12 repelling beads joined by 13 springs

Classical beads a to l move in three dimensions. Each of the springs ab, bc, bi, cd, ce, ef, el, fg, fk, gh, gj, hi, ij has the energy r²/2, and each of the 66 pairs of beads adds 1/r², r being their distance. Springs can cross. Enclose the lowest energy E₀.

Bounds are rounded outwards (lower ones down, upper ones up), the best c down, and energies in other dimensions up. Gaps come from the printed bounds.

For any w > 0, 1/r² ≥ m(w) − wr²/2 with m = √(2w), and equality at w = 2/r⁴. Giving each pair a weight w leaves Σ m(w) plus a quadratic form in the positions, with the matrix Ω = L − L(w), where L is the springs' graph Laplacian and L(w) that of the weights. So Ω ⪰ 0 proves E₀ ≥ Σ m(w).

Equal weights. The degrees are 1, 3, 3, 1, 3, 3, 3, 2, 3, 2, 1, 1, and det(λ − L) = λ(λ − 2)(λ⁵ − 12λ⁴ + 50λ³ − 86λ² + 57λ − 12)². Its lowest nonzero root, 0.4063, must cover the eigenvalue 12w of L(w), so w = 0.03385 (rounded down) and E₀ ≥ 17.17.

Paths. There are 13, 18, 22, 12, 1 pairs at graph distances D = 1, 2, 3, 4, 5. Try w = c/D⁴. By Cauchy–Schwarz a pair's r² is at most D times the sum of r² along a shortest path, so it loads each spring there by c/D³, shared equally among such paths. The loads, divided by c, are
bc ce ef: 1 + 4/8 + 8/27 + 6/64 + 1/125 = 1.898
bi fg: 1 + 4/8 + 7/27 + 4/64 = 1.8218
cd el: 1 + 2/8 + 4/27 + 4/64 = 1.4606
ab fk: 1 + 2/8 + 4/27 + 3/64 + 1/125 = 1.453
gh gj hi ij: 1 + 2/8 + 3/27 + 2/64 = 1.3924
Loads up to 1 keep Ω ⪰ 0, so c ≈ 0.5269. The unrounded c gives m ≈ 1.0265, 0.2566, 0.1141, 0.0642, 0.0411 and E₀ ≥ 21.28. Testing Ω directly allows c = 0.6535, for 23.70.

Free weights. E is convex in the Gram matrix of the beads, so its minimum in 11 dimensions is easy to find, and its unrounded distances give the best w, here rounded down.
pairs | D | r | w | m
ab fk | 1 | 1.324 | 0.651 | 1.1411
bc ef | 1 | 1.505 | 0.389 | 0.8820
bi fg | 1 | 1.465 | 0.434 | 0.9317
cd el | 1 | 1.325 | 0.648 | 1.1384
ce | 1 | 1.517 | 0.377 | 0.8683
gh gj hi ij | 1 | 1.337 | 0.625 | 1.1180
ac ek | 2 | 2.530 | 0.0488 | 0.3124
ai gk | 2 | 2.358 | 0.0647 | 0.3597
bd fl | 2 | 2.405 | 0.0597 | 0.3455
be cf | 2 | 2.678 | 0.0388 | 0.2786
bh bj fh fj | 2 | 2.547 | 0.0475 | 0.3082
ci eg | 2 | 2.545 | 0.0476 | 0.3085
cl de | 2 | 2.452 | 0.0553 | 0.3326
gi | 2 | 1.887 | 0.157 | 0.5604
hj | 2 | 1.619 | 0.29 | 0.7616
ad kl | 3 | 2.885 | 0.0288 | 0.2400
ae ck | 3 | 3.914 | 0.00852 | 0.1305
ah aj hk jk | 3 | 3.514 | 0.0131 | 0.1619
bf | 3 | 3.232 | 0.0183 | 0.1913
bg fi | 3 | 2.871 | 0.0294 | 0.2425
bl df | 3 | 3.853 | 0.00907 | 0.1347
cg ei | 3 | 3.056 | 0.0229 | 0.2140
ch cj eh ej | 3 | 3.228 | 0.0184 | 0.1918
di gl | 3 | 3.725 | 0.0103 | 0.1435
dl | 3 | 2.804 | 0.0323 | 0.2542
af bk | 4 | 4.555 | 0.00464 | 0.0963
ag ik | 4 | 4.081 | 0.00721 | 0.1201
al dk | 4 | 4.981 | 0.00325 | 0.0806
dg il | 4 | 4.378 | 0.00544 | 0.1043
dh dj hl jl | 4 | 4.492 | 0.00491 | 0.0991
ak | 5 | 5.878 | 0.00167 | 0.0578
Ω has the diagonal 0.155, 1.271, 1.327, 0.138, 1.327, 1.271, 0.971, 0.292, 0.971, 0.292, 0.155, 0.138, and exact elimination finds only the positive pivots 0.155, 0.486, 0.795, 0.03, 0.426, 0.692, 0.651, 0.03, 0.004, 0.0008, 0.001. So E₀ ≥ 25.283. Weights of 14 digits (0.02 s) give 25.297019, and with the best of 150 descents in 3D,
25.297019 ≤ E₀ ≤ 25.297020.

Relative to the upper bound, the gap is 32% with equal weights, 16% with paths, 6.3% with the best c and under 0.0001% with free weights. The relaxed optimum spans 3 dimensions (numerically), with Σx² = 29.4, 24.3, 1.31 along its principal axes. The best energies found in 1D (50.2041) and in 2D (25.7725) obey the same bound.